Gap of a valence-bond solid of spin 3

An infinite chain of sites A of spin 3 has H = Σhᵢ, with h = P(4) + P(5) + 2P(6) on each bond, where P(J) projects two neighbours on total spin J. Bound the bulk gap Δ.

All bounds are rounded outwards (lower ones down, upper ones up). The percentage width comes from the printed bounds, as do the percentages after “at least”, which are rounded down.

The ground state Ω has n = 3 spin-½ singlets on AA, which caps J at 3, and is unique by the AKLT argument. With x = Sᵢ·Sᵢ₊₁:
AA: J = 0, 1, 2, 3, 4, 5, 6 has x = −12, −11, −9, −6, −2, 3, 9, so h = (x + 12)(x + 11)(x + 9)(x + 6)(15x² − 191x + 548)/2494800

Upper bounds. The single mode ΣuᵢSᵢᶻΩ is orthogonal to Ω. Sᵢᶻ raises a bond's total spin J by at most 1, so the bond costs K|uᵢ − uᵢ₊₁|², with K the product of the top J's probability, the mean squared matrix element and the first penalty. Correlations are ⟨SᵢᶻSⱼᶻ⟩ = (Sᵢ+1)(Sⱼ+1)/3 times −n/(n+2) for each bond between.
bond | J: probability | squared element | K | −n/(n+2)
AA | 0: 1/7, 1: 12/35, 2: 12/35, 3: 6/35 | 3 → 4: 11/7 | 66/245 | −3/5
For uᵢ = (−1)ⁱ a cell has energy 264/245 and squared norm 20, so Δ ≤ 66/1225. Optimizing a plane wave that alters Ω's matrix-product tensors on 1, 2, 3 sites (12, 76, 460 parameters, 3 s) gives Δ ≤ 66/1225, 0.0325, 0.0293 at a phase per cell of π. On 2 sites, waves with Sᶻ = 0, 1, 2 give 0.0325, 0.0325, 0.0804.

On three sites the penalized spins of the two bonds overlap by 6j symbols. The lowest sectors of h₁ + h₂ with several states in which both bonds can be penalized:
sites | total spin | bond spins | overlaps | least nonzero level
AAA | 1 | 4 × 4 | [[3/14]] | 11/14
AAA | 2 | 4,5 × 4,5 | [[1/2,1/7], [1/7,1/42]] | (588E² − 868E + 275)(588E² − 1484E + 891) = 0, E = (31 − 2√34)/42
AAA | 3 | 4,5,6 × 4,5,6 | [[97/154,17√11/154,3√13/154], [17√11/154,3/28,√143/924], [3√13/154,√143/924,1/924]] | 0.1765
AAA | 4 | 4,5,6 × 4,5,6 | [[9/22,13√429/462,√195/66], [13√429/462,23/84,√55/132], [√195/66,√55/132,1/132]] | (38808E³ − 128142E² + 101205E − 3146)(38808E³ − 182322E² + 262569E − 110110) = 0, E = 0.03240
AAA | 5 | 4,5,6 × 4,5,6 | [[−23/154,2√11/11,3√10/22], [2√11/11,1/2,√110/66], [3√10/22,√110/66,1/33]] | (2772E² − 9948E + 8281)(2772E³ − 12228E² + 14785E − 4004) = 0, E = 0.3799
AAA | 6 | 4,5,6 × 4,5,6 | [[−13/22,1/√22,3√6/11], [1/√22,2/3,2√33/33], [3√6/11,2√33/33,1/11]] | (66E² − 247E + 188)(66E² − 281E + 266) = 0, E = 1.063
AAA | 7 | 4,5,6 × 4,5,6 | [[3/11,−2√11/11,2√17/11], [−2√11/11,1/2,√187/22], [2√17/11,√187/22,5/22]] | 2
AAA | 8 | 5,6 × 5,6 | [[−1/2,√3/2], [√3/2,1/2]] | 5/2
Over all sectors, listed or not, the nonzero levels are at least 0.0324 on AAA. As H² ≥ Σ(hᵢ + hᵢ₊₁)² − Σhᵢ², and h² is at most its largest weight times h, H² ≥ γH holds with γ = 0.0324 + 0.0324 − 2, which is not positive.

Lower bounds. Let εₘ be the least nonzero level of m consecutive terms with open ends. Terms more than 1 apart commute, so their products are ≥ 0, and ‖h‖ ≤ 2. Squaring the block and adding its translates, as Knabe did, then gives Δ ≥ (mεₘ − 2)/(m − 1), which no length below makes positive. More flexibly, a semidefinite program makes Σᵢⱼhᵢhⱼ/(m − |i − j|) − γΣhᵢ/m + Y⊗1 − 1⊗Y ≥ 0 on the block, where Y acts on the excited states of m − 1 terms, within each total spin. Over all translates Y cancels and only distant products are missing, so H² ≥ γH and Δ ≥ γ.
m | largest matrix | εₘ ≥ | its total spin | unknowns in Y | γ | seconds
2 | 7 | 0.0324 | 4 | 3 | fails (≈ −0.96) | 0.04
3 | 33 | 0.0300 | 2 | 90 | fails (≈ −0.12) | 0.2
4 | 189 | 0.0316 | 4 | 2893 | 0.0118 | 12

What mattered at m = 4. Each version of that inequality is limited by a worst block state (uncertified), whose products at distance 0, 1, … add up to about the best γ, in units of its energy. With Y = 0 it has 16, 34, 34, 16% of its energy on successive terms, whereas Y forces equal shares.
version | % of its energy in the leading parts of h | products by distance | γ
Y = 0 | P(4): 71, P(5): 28, P(6): 1 | 1.012, −1.424, 0.191, 0.006 | none
no products beyond distance 1 | P(4): 60, P(5): 38, P(6): 2 | 1.022, −1.377 | none
full | P(4): 75, P(5): 24, P(6): 1 | 1.0079, −1.1991, 0.1975, 0.0055 | 0.0118

So 0.0118 ≤ Δ ≤ 0.0293, a width of 60% of the upper bound. The bound from the best explicit u above is too high by at least 83%. The level ε₄ exceeds Δ by at least 7.8%.